Five impenetrable particles of unequal masses

Point particles of masses 3, 1, 1, 2 and 4 keep that order in a hard box of length 1. H = −Σ(1/mᵢ)∂ᵢ², and ψ vanishes at every contact, so this is a billiard in a 5-simplex. Bound its ground energy E, in units of π².

Bounds are rounded outwards (lower ones down, upper ones up). Percentages come from the printed bounds.

Equal masses m are free fermions with E = 55/m, and adding mass lowers E, so 55/4 ≤ E ≤ 55.

Let s₀, …, s₅ be the gaps. Their product φ is positive, and its local energy Hφ/φ, whose minimum is a lower bound (Barta), is 2/(3s₀s₁) + 2/(s₁s₂) + 2/(s₂s₃) + 1/(s₃s₄) + 1/(2s₄s₅). Apply AM–GM with the weights (6, 8, 8, 5, 6)/33. The resulting monomial is least at s = (6, 14, 16, 13, 11, 6)/66, so π²E ≥ 8×33³/(6¹²·8¹⁶·10⁵·11¹¹·13¹³·14¹⁴·16¹⁶·18⁶·24⁶)^(1/33), or E ≥ 18.06.

Dropping the kinetic energy of every (k + 1)-th particle turns it into a wall that may stand anywhere. A block between walls costs e/length², and by Hölder the blocks together cost at least (Σ∛e)³. Unequal blocks are triangles and tetrahedra, certified by finite elements. Their e and all cube roots are rounded down.

k | frozen particles | blocks' masses and e | cost
1 | 1, 3, 5 | (1) 1; (2) 1/2 | (1 + 0.793)³ ≥ 5.764
1 | 2, 4 | (3) 1/3; (1) 1; (4) 1/4 | (0.693 + 1 + 0.629)³ ≥ 12.51
2 | 1, 4 | (1, 1) 5; (4) 1/4 | (1.709 + 0.629)³ ≥ 12.78
2 | 2, 5 | (3) 1/3; (1, 2) 3.643 | (0.693 + 1.538)³ ≥ 11.10
2 | 3 | (3, 1) 3.111; (2, 4) 1.821 | (1.459 + 1.221)³ ≥ 19.24
3 | 1, 5 | (1, 1, 2) 11.25 | (2.240)³ ≥ 11.23
3 | 2 | (3) 1/3; (1, 2, 4) 7.518 | (0.693 + 1.958)³ ≥ 18.63
3 | 3 | (3, 1) 3.111; (2, 4) 1.821 | (1.459 + 1.221)³ ≥ 19.24
3 | 4 | (3, 1, 1) 10.12; (4) 1/4 | (2.163 + 0.629)³ ≥ 21.76

Each particle moves in k of its k + 1 rows, so E ≥ 5.764 + 12.51 ≥ 18.27, E ≥ (12.78 + 11.10 + 19.24)/2 ≥ 21.56 and E ≥ (11.23 + 18.63 + 19.24 + 21.76)/3 ≥ 23.62. From above, try Πsᵃ, with a power a for each gap.

gap | adjacent Σ1/m | a | Σ(1/m)/(2a − 1) | mean s
s₀ | 1/3 | 1 | 1/3 | 3/22 = 0.136
s₁ | 1/3 + 1 = 4/3 | 3/2 | 2/3 | 4/22 = 0.182
s₂ | 1 + 1 = 2 | 7/4 | 4/5 | 4.5/22 = 0.205
s₃ | 1 + 1/2 = 3/2 | 3/2 | 3/4 | 4/22 = 0.182
s₄ | 1/2 + 1/4 = 3/4 | 5/4 | 1/2 | 3.5/22 = 0.159
s₅ | 1/4 | 1 | 1/4 | 3/22 = 0.136

With Σ(2a + 1) = 22 and the fourth column's sum, Dirichlet's integral gives π²E ≤ 21×20×(33/10)/4. A polynomial factor improves on it:

degree | terms | E ≤ | excess over 23.62 | time
0 | 1 | 35.11 | 49% | 5 ms
1 | 6 | 33.97 | 44% | 5 ms
2 | 21 | 32.16 | 36% | 6 ms
3 | 56 | 31.22 | 32% | 8 ms

So 23.62 ≤ E ≤ 31.22, where the lower bound is that of k = 3. The last trial state has the mean gaps (0.123, 0.191, 0.218, 0.197, 0.158, 0.113).